A ground-state mean from energy bounds: the XYZ model on an open chain of three sites

Each site has a spin ½ with Pauli matrices X, Y, Z, and a string is a product of these. Enclose ⟨O⟩ in any ground state, for
  (a) H = −2X₁X₂ − 2X₂X₃ − Y₁Y₂ − Y₂Y₃ + Z₁Z₂ + Z₂Z₃
    O = X₁X₂
  (b) H = −X₁X₂ − X₂X₃ − 2Y₁Y₂ − 2Y₂Y₃ + 4Z₁Z₂ + 4Z₂Z₃
    O = X₁X₂ + X₂X₃
  (c) H = 2X₁X₂ + 2X₂X₃ + 2Y₁Y₂ + 2Y₂Y₃ + Z₁Z₂ + Z₂Z₃
    O = −X₁X₂ − X₂X₃

Bounds are rounded outwards (lower ones down, upper ones up). Percentages come from the rounded numbers as printed.

(a) For an upper bound, take the state (unnormalized, with Z = 1 on ↑):
  |↑↑↑⟩ + 4|↑↑↓⟩ + 7|↑↓↑⟩ + 4|↑↓↓⟩ + 4|↓↑↑⟩ + 7|↓↑↓⟩ + 4|↓↓↑⟩ + |↓↓↓⟩ on sites 1, 2 and 3, with ⟨X₁X₂⟩ = ⟨X₂X₃⟩ = 32/41, ⟨Y₁Y₂⟩ = ⟨Y₂Y₃⟩ = 24/41, ⟨Z₁Z₂⟩ = ⟨Z₂Z₃⟩ = −24/41
This gives ⟨H⟩ = −2·(32/41) − 2·(32/41) − 24/41 − 24/41 − 24/41 − 24/41 = −224/41 ≤ −5.4634.

If K = H + λO has ⟨K⟩ ≥ L in every state, then in a ground state λ⟨O⟩ is at least L minus the trial energy.

For λ = 3/2, K = −(1/2)X₁X₂ − 2X₂X₃ − Y₁Y₂ − Y₂Y₃ + Z₁Z₂ + Z₂Z₃. On any set of mutually anticommuting strings P, Σ⟨P⟩² ≤ 1, because the operator Σ⟨P⟩P has the mean Σ⟨P⟩² and squares to that same number. These inequalities can be added with weights. The weighted sets
  7 × {X₂X₃, Z₁Z₂}
  3 × {X₂X₃, Y₁Y₂}
  5 × {Y₁Y₂, Z₂Z₃}
  4 × {X₁X₂, Y₂Y₃}
  1 × {Y₂Y₃, Z₁Z₂}
add up to 4⟨X₁X₂⟩² + 10⟨X₂X₃⟩² + 8⟨Y₁Y₂⟩² + 5⟨Y₂Y₃⟩² + 8⟨Z₁Z₂⟩² + 5⟨Z₂Z₃⟩² ≤ 20. By Cauchy–Schwarz, with each squared coupling divided by its coefficient in that sum,
  ⟨K⟩² ≤ 20·((1/4)/4 + 4/10 + 1/8 + 1/5 + 1/8 + 1/5) = 89/4,
so ⟨O⟩ ≥ (−√(89/4) + 5.4634)/(3/2) ≥ 0.497.

For λ = −3, K = −5X₁X₂ − 2X₂X₃ − Y₁Y₂ − Y₂Y₃ + Z₁Z₂ + Z₂Z₃. The weighted sets
  1 × {X₂X₃, Z₁Z₂}
  1 × {X₂X₃, Y₁Y₂}
  2 × {X₁X₂, Z₂Z₃}
  2 × {X₁X₂, Y₂Y₃}
add up to 4⟨X₁X₂⟩² + 2⟨X₂X₃⟩² + ⟨Y₁Y₂⟩² + 2⟨Y₂Y₃⟩² + ⟨Z₁Z₂⟩² + 2⟨Z₂Z₃⟩² ≤ 6. By Cauchy–Schwarz,
  ⟨K⟩² ≤ 6·(25/4 + 4/2 + 1 + 1/2 + 1 + 1/2) = 135/2,
so ⟨O⟩ ≤ (√(135/2) − 5.4634)/3 ≤ 0.918.

Hence 0.497 ≤ ⟨O⟩ ≤ 0.918, which is 21% of [−1, 1]. Numerically (uncertified) ⟨O⟩ ≈ 0.789.

(b) For an upper bound, take the state:
  2|↑↑↓⟩ + 6|↑↓↑⟩ − |↑↓↓⟩ + 2|↓↑↑⟩ − 3|↓↑↓⟩ − |↓↓↑⟩ on sites 1, 2 and 3, with ⟨X₁X₂⟩ = ⟨Y₁Y₂⟩ = ⟨X₂X₃⟩ = ⟨Y₂Y₃⟩ = 6/11, ⟨Z₁Z₂⟩ = ⟨Z₂Z₃⟩ = −9/11
This gives ⟨H⟩ = −6/11 − 6/11 − 2·(6/11) − 2·(6/11) + 4·(−9/11) + 4·(−9/11) = −108/11 ≤ −9.8181.

For λ = 1, K = −2Y₁Y₂ − 2Y₂Y₃ + 4Z₁Z₂ + 4Z₂Z₃. The weighted sets
  1 × {Y₁Y₂, Z₂Z₃}
  1 × {Y₂Y₃, Z₁Z₂}
add up to ⟨Y₁Y₂⟩² + ⟨Y₂Y₃⟩² + ⟨Z₁Z₂⟩² + ⟨Z₂Z₃⟩² ≤ 2. By Cauchy–Schwarz,
  ⟨K⟩² ≤ 2·(4 + 4 + 16 + 16) = 80,
so ⟨O⟩ ≥ (−√80 + 9.8181) ≥ 0.873.

For λ = −4, K = −5X₁X₂ − 5X₂X₃ − 2Y₁Y₂ − 2Y₂Y₃ + 4Z₁Z₂ + 4Z₂Z₃. The weighted sets
  4 × {X₂X₃, Z₁Z₂}
  1 × {X₂X₃, Y₁Y₂}
  3 × {X₁X₂, Z₂Z₃}
  1 × {Y₁Y₂, Z₂Z₃}
  2 × {X₁X₂, Y₂Y₃}
add up to 5⟨X₁X₂⟩² + 5⟨X₂X₃⟩² + 2⟨Y₁Y₂⟩² + 2⟨Y₂Y₃⟩² + 4⟨Z₁Z₂⟩² + 4⟨Z₂Z₃⟩² ≤ 11. By Cauchy–Schwarz,
  ⟨K⟩² ≤ 11·(25/5 + 25/5 + 4/2 + 4/2 + 16/4 + 16/4) = 242,
so ⟨O⟩ ≤ (√242 − 9.8181)/4 ≤ 1.435.

Hence 0.873 ≤ ⟨O⟩ ≤ 1.435, which is 14% of [−2, 2]. Numerically ⟨O⟩ ≈ 0.999.

(c) For an upper bound, take the state:
  3|↑↓↓⟩ − 5|↓↑↓⟩ + 3|↓↓↑⟩ on sites 1, 2 and 3, with ⟨X₁X₂⟩ = ⟨Y₁Y₂⟩ = ⟨X₂X₃⟩ = ⟨Y₂Y₃⟩ = −30/43, ⟨Z₁Z₂⟩ = ⟨Z₂Z₃⟩ = −25/43
This gives ⟨H⟩ = 2·(−30/43) + 2·(−30/43) + 2·(−30/43) + 2·(−30/43) − 25/43 − 25/43 = −290/43 ≤ −6.7441.

For λ = 3/2, K = (1/2)X₁X₂ + (1/2)X₂X₃ + 2Y₁Y₂ + 2Y₂Y₃ + Z₁Z₂ + Z₂Z₃. The weighted sets
  1 × {X₂X₃, Y₁Y₂}
  2 × {Y₁Y₂, Z₂Z₃}
  1 × {X₁X₂, Y₂Y₃}
  2 × {Y₂Y₃, Z₁Z₂}
add up to ⟨X₁X₂⟩² + ⟨X₂X₃⟩² + 3⟨Y₁Y₂⟩² + 3⟨Y₂Y₃⟩² + 2⟨Z₁Z₂⟩² + 2⟨Z₂Z₃⟩² ≤ 6. By Cauchy–Schwarz,
  ⟨K⟩² ≤ 6·((1/4)/1 + (1/4)/1 + 4/3 + 4/3 + 1/2 + 1/2) = 25,
so ⟨O⟩ ≥ (−√25 + 6.7441)/(3/2) ≥ 1.162.

For λ = −2, K = 4X₁X₂ + 4X₂X₃ + 2Y₁Y₂ + 2Y₂Y₃ + Z₁Z₂ + Z₂Z₃. The weighted sets
  1 × {X₂X₃, Z₁Z₂}
  2 × {X₂X₃, Y₁Y₂}
  1 × {X₁X₂, Z₂Z₃}
  2 × {X₁X₂, Y₂Y₃}
add up to 3⟨X₁X₂⟩² + 3⟨X₂X₃⟩² + 2⟨Y₁Y₂⟩² + 2⟨Y₂Y₃⟩² + ⟨Z₁Z₂⟩² + ⟨Z₂Z₃⟩² ≤ 6. By Cauchy–Schwarz,
  ⟨K⟩² ≤ 6·(16/3 + 16/3 + 4/2 + 4/2 + 1 + 1) = 100,
so ⟨O⟩ ≤ (√100 − 6.7441)/2 ≤ 1.628.

Hence 1.162 ≤ ⟨O⟩ ≤ 1.628, which is 12% of [−2, 2]. Numerically ⟨O⟩ ≈ 1.393.